Order of two Bloch levels at Γ in a hexagonal lattice with plane group p6

A particle in the infinite continuum has H = −∇² + V, with

V = −0.5 C₁ − 0.2 C₂ − 0.2 C₃ + 0.2 C₄
C₁ = cos x + cos y + cos(x − y)
C₂ = cos(2x − y) + cos(x − 2y) + cos(x + y)
C₃ = cos 2x + cos 2y + cos(2x − 2y)
C₄ = cos(3x − y) + cos(2x − 3y) + cos(x + 2y)

The coordinates are the phases bᵢ·r of the cell's reciprocal basis, so ∇² = ∂x² + ∂x∂y + ∂y², with energies in units of ħ²b₁²/2m. Reciprocal vectors G = (h, j) have integer entries, and |G|² = h² + hj + j².

At Bloch vector k = (0, 0), sector A is even under (x, y) → (y, −x + y). Sector B is odd under (y, −x + y). Bound their lowest levels, E_A and E_B, and Δ = E_B − E_A.

Bounds and percentage ranges are rounded outwards (lower limits down, upper ones up), and each term in a sum's upper bound is rounded up. Percentages, and bounds on Δ for this V, come from the printed numbers.

Term by term V ≥ −(0.5×3 + 0.2×3 + 0.2×3 + 0.2×3) = −3.3, and subdividing the cell proves V ≥ v = −2.11.

Sector A has symmetrized waves of kinetic energy 0, 1, 3, …, of which five are needed.

function | kinetic energy t | mean square
f₁ = 1 | 0 | 1
f₂ = cos x + cos y + cos(x − y) | 1 | 3/2
f₃ = cos(2x − y) + cos(x − 2y) + cos(x + y) | 3 | 3/2
f₄ = cos 2x + cos 2y + cos(2x − 2y) | 4 | 3/2
f₅ = cos(3x − y) + cos(2x − 3y) + cos(x + 2y) | 7 | 3/2

C₁f₁ = f₂
C₂f₁ = f₃
C₃f₁ = f₄
C₄f₁ = f₅
Vf₁ = −0.5 f₂ − 0.2 f₃ − 0.2 f₄ + 0.2 f₅

So f₁ has energy θ = 0, and squared couplings (after normalization) w₂ = 0.5²×(3/2) = 0.375, w₃ = 0.2²×(3/2) = 0.06, w₄ = 0.2²×(3/2) = 0.06 and w₅ = 0.2²×(3/2) = 0.06. W = V − v is nonnegative with mean 2.11 in f₁, so Cauchy–Schwarz gives W ≥ |Wf₁⟩⟨Wf₁|/⟨f₁, Wf₁⟩ (Aronszajn). This rank-one term lifts the lowest level of −∇² + v from −2.11 to at least E, for any E between that and the next level, −1.11, at which Σ w/(t + v − E) ≤ 2.11²/(E + 2.11) − 2.11. At E = −1.24 the left side is 0.375/0.13 + 0.06/2.13 + 0.06/3.13 + 0.06/6.13 ≤ 2.885 + 0.029 + 0.020 + 0.010 = 2.944 and the right is at least 3.007, so E_A ≥ −1.24. V averages −0.8 in f₂, so f₁ + u f₂ has energy (−1.5 u + 0.3 u²)/(1 + 1.5 u²), and u = 0.69 gives E_A ≤ −0.52.

Sector B starts at t = 1, 3, 4, …, of which eight are needed.

function | t | mean square
g₁ = sin x − sin y − sin(x − y) | 1 | 3/2
g₂ = sin(2x − y) − sin(x − 2y) − sin(x + y) | 3 | 3/2
g₃ = sin 2x − sin 2y − sin(2x − 2y) | 4 | 3/2
g₄ = sin(3x − y) − sin(2x − 3y) − sin(x + 2y) | 7 | 3/2
g₅ = sin(3x − 2y) − sin(2x + y) − sin(x − 3y) | 7 | 3/2
g₆ = sin 3x − sin 3y − sin(3x − 3y) | 9 | 3/2
g₇ = sin(4x − 2y) − sin(2x − 4y) − sin(2x + 2y) | 12 | 3/2
g₈ = sin(4x − y) − sin(3x − 4y) − sin(x + 3y) | 13 | 3/2

C₁g₁ = −g₁ + (1/2) g₃
C₂g₁ = g₁ − g₃ + (1/2) g₄ − (1/2) g₅
C₃g₁ = −(1/2) g₁ − (1/2) g₄ + (1/2) g₅ + (1/2) g₆
C₄g₁ = −(1/2) g₂ + (1/2) g₃ + (1/2) g₅ − (1/2) g₆ − (1/2) g₇ + (1/2) g₈
Vg₁ = 0.4 g₁ − 0.1 g₂ + 0.05 g₃ + 0.1 g₅ − 0.2 g₆ − 0.1 g₇ + 0.1 g₈

Here θ = 1 + 0.4 = 1.4, and w₂ = 0.1² = 0.01, w₃ = 0.05² = 0.0025, w₅ = 0.1² = 0.01, w₆ = 0.2² = 0.04, w₇ = 0.1² = 0.01 and w₈ = 0.1² = 0.01. Now W has mean 2.51, and E = 0.87 lies between −1.11 and 0.89. The sum is 0.01/0.02 + 0.0025/1.02 + 0.01/4.02 + 0.04/6.02 + 0.01/9.02 + 0.01/10.02 ≤ 0.500 + 0.003 + 0.003 + 0.007 + 0.002 + 0.001 = 0.516, against 2.51²/1.98 − 2.51 ≥ 0.671, so E_B ≥ 0.87. V averages 0.2 in g₂, so g₁ + u g₂ has energy (1.4 − 0.2 u + 3.2 u²)/(1 + u²), and u = 0.055 gives E_B ≤ 1.40.

So far 1.39 ≤ Δ ≤ 2.64, which already puts A lower. Now let P project on a sector's n functions of least kinetic energy, listed above or not. Ritz's upper bound ignores the rest. Schur's lower bound keeps the couplings to them, but lowers V to −2.11 among them. Aronszajn's lowers W = V + 2.11 ≥ 0 to WP(PWP)⁻¹PW, and also bounds the second level, which Temple's inequality needs.

sector | n | Ritz (upper) | Schur | Aronszajn | Temple | (upper − best lower)/splitting | time
A | 1 | 0.00 | −1.40 | −1.24 | −3.20 | 60% | 3 ms
A | 3 | −0.619 | −0.712 | −0.697 | −0.816 | 3.8% | 3 ms
A | 7 | −0.67479 | −0.67495 | −0.67495 | −0.67617 | 0.0078% | 4 ms
A | 16 | −0.67492575 | −0.67492622 | −0.67492621 | −0.67493477 | 2.2×10⁻⁵% | 3 ms
B | 1 | 1.40 | 0.87 | 0.87 | −39.42 | 26% | 3 ms
B | 3 | 1.394 | 1.382 | 1.382 | 1.356 | 0.58% | 3 ms
B | 7 | 1.38643 | 1.38567 | 1.38569 | 1.38238 | 0.036% | 5 ms
B | 16 | 1.3858185 | 1.3858172 | 1.3858172 | 1.3858012 | 6.3×10⁻⁵% | 5 ms

Hence 2.06074295 ≤ Δ ≤ 2.06074471, and A is lower. Among all the levels at this k (uncertified), E_A is band 1 and E_B is band 7.

First-order perturbation theory gives Δ = 1.4. Second order gives 0 − 0.375/1 − 0.06/3 − 0.06/4 − 0.06/7 ≈ −0.4185714 for A, which is provably too high, by about 12% of |Δ|. For B it gives 1.4 − 0.01/2 − 0.0025/3 − 0.01/6 − 0.04/8 − 0.01/11 − 0.01/12 ≈ 1.3857576, which is provably too low, by 0.0028% to 0.0030% of |Δ|.

With λV in place of V, the two unrounded second-order sums predict Δ ≈ 1 + 0.4 λ + 0.4043 λ².

λ | predicted | certified Δ
−1 | 1.00 | [0.792, 0.793]
0.25 | 1.13 | [1.13, 1.14]
0.5 | 1.30 | [1.35, 1.36]
1 | 1.80 | [2.06, 2.07]
2 | 3.42 | [3.88, 3.89]
4 | 9.07 | [7.83, 7.84]